At which order in the interaction does each density-matrix bound fail? Cycloheptatriene (C₇H₈), (8e, 8o)

The model geometry is Cs, with these bond lengths in Å: C1–C2 1.35; C1–C7, C2–C3 1.44; C3–C4, C6–C7 1.34; C4–C5, C5–C6 1.50; C1–H1, C2–H2 1.08; C3–H3, C7–H8 1.08; C4–H4, C6–H7 1.08; C5–H5 1.09; C5–H6 1.09. Angles: C6–C5–C4 104°, C3–C4–C5 121°, C2–C3–C4 125°, H5–C5–C4 112°, H6–C5–C4 110°, H4–C4–C5 118°, H3–C3–C4 119°, H2–C2–C3 116°. Dihedrals: C6–C5–C4–C3 −71°, H4–C4–C5–C6 110°, H3–C3–C4–C5 −173°, H2–C2–C3–C4 −154°, C2–C3–C4–C5 about 9°, H5–C5–C4–C3 about 168°, H6–C5–C4–C3 about 47°. H is the Coulomb Hamiltonian of 8 electrons in the 8 active orbitals of a ¹A′ CASSCF/6-31G solution, with 21 inner orbitals (12 a′, 9 a″) kept full. The orbitals listed are the canonical Hartree–Fock orbitals of this H. This finite model is defined by its integrals in double precision, and its lower bounds say nothing about the continuum.

Orbitals (Cs labels; main atomic weights):
1 (a′): σ(C5–H5); C5 2p 46%, H5 1s 44%
2 (a′): π(C–C); C1/C2 2p 45%, C3/C7 2p 35%
3 (a″): π(C3–C4, C6–C7); C3/C7 2p 57%, C4/C6 2p 36%
4 (a′): π(C1–C2); C1/C2 2p 48%, C4/C6 2p 40%
5 (a″): π*(C1–C2); C1/C2 2p 48%, C4/C6 2p 43%
6 (a′): π*(C3–C4, C6–C7); C3/C7 2p 54%, C4/C6 2p 38%
7 (a″): π*(C–C); C1/C2 2p 45%, C3/C7 2p 33%
8 (a′): σ*(C5–H5); H5 1s 53%, C5 2p 31%

The determinant Φ with occupations |22220000⟩ lies at −269.5786 hartree. E is H's lowest singlet eigenvalue, in millihartree (mEh) from there, and −E will be called the correlation energy. Now let F be Φ's Fock operator and H(λ) = F + λ(H − F), with integrals again in double precision. E(λ) is its lowest singlet eigenvalue minus ⟨Φ|H(λ)|Φ⟩. How do the lower bounds on E(λ)/λ² depend on λ?

Energy bounds are rounded outwards (lower ones down, upper ones up). The gaps and percentages that follow come from the printed numbers.

⟨H⟩ is linear in the one- and two-electron density matrices (the moments), so its minimum under conditions that every state obeys is a lower bound, here certified in interval arithmetic. The minimizing moments are called the optimum. With annihilators a, occupations n = a†a and their total N, ⟨B†B⟩ ≥ 0 for any linear combination B of monomials aa (D), a†a† (Q) or a†a (G). For aaa (T1) or a†aa (T2), the three-electron terms cancel in ⟨B†B + BB†⟩ ≥ 0. The moments are spin-invariant, and obey the sum rules ⟨X(N − 8)⟩ = ⟨XS_z⟩ = 0 for X = 1 or a†a.

The orbital energies are −616, −455, −348, −308, 161, 239, 368, 748 mEh. As λ → 0, E/λ² tends to the MP2 energy. In it, moving electrons i,j → a,b gives −c(x² + y² − xy)/Δ, with the repulsion integrals x = (i,a|j,b) and y = (i,b|j,a), the rise Δ in orbital energies, and c = 1, 2 or 4 orderings of the indices. The largest terms are:
1,1 → 8,8: (1,8|1,8) = 170, so −170²/2728 = −10.6
3,4 → 5,6: (3,5|4,6) = −48 and (3,6|4,5) = −11, so −4×(48² + 11² − 48×11)/1056 = −7.2
2,4 → 5,7: (2,5|4,7) = 51 and (2,7|4,5) = 36, so −4×(51² + 36² − 51×36)/1292 = −6.4
4,4 → 5,5: (4,5|4,5) = 62, so −62²/938 = −4.1
2,3 → 6,7: (2,6|3,7) = −40 and (2,7|3,6) = −30, so −4×(40² + 30² − 40×30)/1410 = −3.7
3,3 → 6,6: (3,6|3,6) = 64, so −64²/1174 = −3.5
2,3 → 5,6: (2,5|3,6) = 33 and (2,6|3,5) = 27, so −4×(33² + 27² − 33×27)/1203 = −3.1
From unrounded integrals, all terms add up to −58.03 (uncertified).

Bounds on E/λ², from above by the numerically exact full-CI state Ψ, with each gap as a share of that correlation energy. Pauli caps each spin orbital at one electron, and – was not solved. At λ = 2, the lowest state is no longer one that resembles Φ.
λ | weight of Φ | upper | D+Pauli | DQ | DG | DQG | DQG+T1 | DQG+T1+T2
1/32 | 0.99996 | −58.803 | −64050 (108823%) | −199.7 (240%) | −63.69 (8.3%) | −63.08 (7.3%) | −59.232 (0.73%) | –
1/16 | 0.99982 | −59.603 | −32103 (53761%) | −198.8 (234%) | −64.56 (8.3%) | −63.94 (7.3%) | −60.037 (0.73%) | –
1/8 | 0.9992 | −61.2744 | −16126 (26218%) | −197.1 (222%) | −66.38 (8.3%) | −65.74 (7.3%) | −61.721 (0.73%) | −61.2748 (0.00065%)
1/4 | 0.9965 | −64.9356 | −8133 (12425%) | −194.7 (200%) | −70.38 (8.4%) | −69.69 (7.3%) | −65.424 (0.75%) | −64.9378 (0.0034%)
1/2 | 0.9820 | −73.8792 | −4130 (5490%) | −193.0 (161%) | −80.13 (8.5%) | −79.33 (7.4%) | −74.532 (0.88%) | −73.8975 (0.025%)
1 | 0.860 | −103.0246 | −2132 (1969%) | −574 (457%) | −111.00 (7.7%) | −109.76 (6.5%) | −104.297 (1.2%) | −103.1886 (0.16%)
2 | 0.000 | −246.0540 | −1356 (451%) | −1098 (346%) | −248.57 (1.0%) | −248.22 (0.88%) | −246.2424 (0.077%) | −246.1483 (0.038%)
−1/2 | 0.9925 | −47.9924 | −5543 (11450%) | −310 (546%) | −52.17 (8.7%) | −51.64 (7.6%) | −48.491 (1.0%) | −47.9971 (0.0098%)
−1 | 0.978 | −41.0166 | −3279 (7894%) | −1728 (4113%) | −45.11 (10%) | −44.54 (8.6%) | −41.710 (1.7%) | −41.0397 (0.056%)
seconds at λ = 1 | – | – | 0.3 | 0.4 | 0.5 | 0.6 | 1.3 | 9.4

If a gap in E goes as λᵖ, then doubling λ multiplies the gap in E/λ² by 2ᵖ⁻².
conditions | λ | p
D+Pauli | 1/32 to 1/16 | 2 + log₂(32043.397/63991.197) = 1.0
DQ | 1/32 to 1/16 | 2 + log₂(139.197/140.897) = 2.0
DG | 1/32 to 1/16 | 2 + log₂(4.957/4.887) = 2.0
DQG | 1/32 to 1/16 | 2 + log₂(4.337/4.277) = 2.0
DQG+T1 | 1/32 to 1/16 | 2 + log₂(0.434/0.429) = 2.0
DQG+T1+T2 | 1/4 to 1/2 | 2 + log₂(0.0183/0.0022) = 5.1
To judge by these couplings: D+Pauli fails already at first order; DQ, DG, DQG and DQG+T1 get the second-order (MP2) term wrong; DQG+T1+T2 has an error that falls much faster than λ².

An eigenvalue is the least value of a condition's mean square over B with coefficients of norm 1. These are uncertified, like the moments below (– if above −10⁻⁵).
λ | 1/8 | 1/4 | 1/2 | 1 | 2 | −1/2 | −1
G at the DQ optimum | −0.0074 | −0.028 | −0.10 | −3.0 | −3.0 | −0.20 | −3.0
T1 at the DQG optimum | −0.00007 | −0.00033 | −0.0017 | −0.013 | −0.16 | −0.00074 | −0.0024
T2 at the DQG optimum | −0.00013 | −0.00059 | −0.0030 | −0.021 | −0.22 | −0.0013 | −0.0038

At λ = 1/4, the DQ optimum violates G, for example on orbitals 5 [π*(C1–C2)] and 7 [π*(C–C)]. Take B₁ = a†₇↑a₅↓ and B₂ = a†₅↑a₇↓.
rounded mean of | Ψ | DQ
B₁†B₁ = n₅↓(1−n₇↑) = n₅↓ − n₅↓n₇↑ | 0.0011 | −0.0003
B₂†B₂ = (1−n₅↑)n₇↓ = n₇↓ − n₅↑n₇↓ | 0.0004 | −0.0003
B₁†B₂ = a†₅↓a₇↑a†₅↑a₇↓ = −a†₅↑a†₅↓a₇↓a₇↑ | −0.0004 | −0.0023
The last column's −0.0003 for B₁ is already impossible, and the cross term makes it worse. For B = B₁ + B₂, ⟨B†B⟩ = −0.0003 − 0.0003 − 2×0.0023 = −0.0052, against 0.0007 in Ψ.

At λ = 1/4, the DQG optimum violates T1, for example on orbitals 2 [π(C–C)], 3 [π(C3–C4, C6–C7)], 4 [π(C1–C2)], 5 [π*(C1–C2)], 6 [π*(C3–C4, C6–C7)] and 7 [π*(C–C)]. Take B₁ = a₄↑a₃↑a₂↑, B₂ = a₇↑a₆↑a₄↑ and B₃ = a₆↑a₅↑a₂↑ (braces are anticommutators).
rounded mean of | Ψ | DQG
{B₁†, B₁} = n₂↑n₃↑n₄↑ + (1−n₂↑)(1−n₃↑)(1−n₄↑) = 1 − n₂↑ − n₃↑ − n₄↑ + n₂↑n₃↑ + n₂↑n₄↑ + n₃↑n₄↑ | 0.99694 | 0.99752
{B₂†, B₂} = n₄↑n₆↑n₇↑ + (1−n₄↑)(1−n₆↑)(1−n₇↑) | 0.00050 | 0.00033
{B₃†, B₃} = n₂↑n₅↑n₆↑ + (1−n₂↑)(1−n₅↑)(1−n₆↑) | 0.00025 | 0.00020
{B₁†, B₂} = [n₄↑ + (1−n₄↑)]a†₂↑a†₃↑a₇↑a₆↑ = a†₂↑a†₃↑a₇↑a₆↑ | 0.00182 | 0.00141
{B₁†, B₃} = [n₂↑ + (1−n₂↑)]a†₃↑a†₄↑a₆↑a₅↑ = a†₃↑a†₄↑a₆↑a₅↑ | 0.00924 | 0.01295
{B₂†, B₃} = −[n₆↑ + (1−n₆↑)]a†₄↑a†₇↑a₅↑a₂↑ = −a†₄↑a†₇↑a₅↑a₂↑ | 0.00028 | 0.00028
For B = B₁ + 30B₂ − 50B₃, the last column gives ⟨B†B + BB†⟩ = 0.99752 + 900×0.00033 + 2500×0.00020 + 60×0.00141 − 100×0.01295 − 3000×0.00028 = −0.25588, against 0.41714 in Ψ.

At λ = 1/4, the DQG optimum violates T2, for example on orbitals 3 [π(C3–C4, C6–C7)], 4 [π(C1–C2)], 5 [π*(C1–C2)], 6 [π*(C3–C4, C6–C7)] and 7 [π*(C–C)]. Take B₁ = a†₇↓a₄↑a₃↑, B₂ = a†₅↓a₇↑a₆↑ and B₃ = a†₇↓a₆↑a₅↑, with {B₁†, B₂} = 0.
rounded mean of | Ψ | DQG
{B₁†, B₁} = n₃↑n₄↑(1−n₇↓) + (1−n₃↑)(1−n₄↑)n₇↓ = n₇↓ + n₃↑n₄↑ − n₃↑n₇↓ − n₄↑n₇↓ | 0.99738 | 0.99785
{B₂†, B₂} = (1−n₅↓)n₆↑n₇↑ + n₅↓(1−n₆↑)(1−n₇↑) | 0.00084 | 0.00072
{B₃†, B₃} = n₅↑n₆↑(1−n₇↓) + (1−n₅↑)(1−n₆↑)n₇↓ | 0.00033 | 0.00028
{B₁†, B₃} = [(1−n₇↓) + n₇↓]a†₃↑a†₄↑a₆↑a₅↑ = a†₃↑a†₄↑a₆↑a₅↑ | 0.00924 | 0.01295
{B₂†, B₃} = [n₆↑ + (1−n₆↑)]a†₇↑a†₇↓a₅↓a₅↑ = a†₇↑a†₇↓a₅↓a₅↑ | 0.00041 | 0.00044
For B = B₁ + 26B₂ − 49B₃, the last column gives ⟨B†B + BB†⟩ = 0.99785 + 676×0.00072 + 2401×0.00028 − 98×0.01295 − 2548×0.00044 = −0.23337, against 0.40735 in Ψ.

At λ = 2, the DQ optimum violates G, for example on orbitals 2 [π(C–C)], 4 [π(C1–C2)] and 6 [π*(C3–C4, C6–C7)]. Take B₁ = a†₄↑a₆↑ and B₂ = a†₂↑a₆↑.
rounded mean of | Ψ | DQ
B₁†B₁ = (1−n₄↑)n₆↑ = n₆↑ − n₄↑n₆↑ | 0.305 | −0.173
B₂†B₂ = (1−n₂↑)n₆↑ = n₆↑ − n₂↑n₆↑ | 0.233 | −0.246
B₁†B₂ = −n₆↑a†₂↑a₄↑ | 0.034 | 0.709
The last column's −0.246 for B₂ is already impossible, and the cross term makes it worse. For B = B₁ − B₂, ⟨B†B⟩ = −0.173 − 0.246 − 2×0.709 = −1.837, against 0.470 in Ψ.

At λ = −1, the DG optimum violates Q, for example on orbitals 1 [σ(C5–H5)], 3 [π(C3–C4, C6–C7)] and 8 [σ*(C5–H5)]. Take B₁ = a†₈↑a†₈↓, B₂ = a†₃↑a†₃↓ and B₃ = a†₁↑a†₁↓.
rounded mean of | Ψ | DG
B₁†B₁ = (1−n₈↑)(1−n₈↓) = 1 − n₈↑ − n₈↓ + n₈↑n₈↓ | 0.9977 | 0.9977
B₂†B₂ = (1−n₃↑)(1−n₃↓) = 1 − n₃↑ − n₃↓ + n₃↑n₃↓ | 0.0039 | 0.0043
B₃†B₃ = (1−n₁↑)(1−n₁↓) = 1 − n₁↑ − n₁↓ + n₁↑n₁↓ | 0.0022 | 0.0024
B₁†B₂ = a₈↓a₈↑a†₃↑a†₃↓ = a†₃↑a†₃↓a₈↓a₈↑ | 0.0002 | 0.0029
B₁†B₃ = a₈↓a₈↑a†₁↑a†₁↓ = a†₁↑a†₁↓a₈↓a₈↑ | 0.0464 | 0.0466
B₂†B₃ = a₃↓a₃↑a†₁↑a†₁↓ = a†₁↑a†₁↓a₃↓a₃↑ | 0.0001 | 0.0034
For B = B₁ + 8B₂ − 14B₃, the last column gives ⟨B†B⟩ = 0.9977 + 64×0.0043 + 196×0.0024 + 16×0.0029 − 28×0.0466 − 224×0.0034 = −0.2767, against 0.3601 in Ψ.

The DQ gap is 59 times the DG gap with repulsion (λ = 1), and 412 times it with attraction (λ = −1).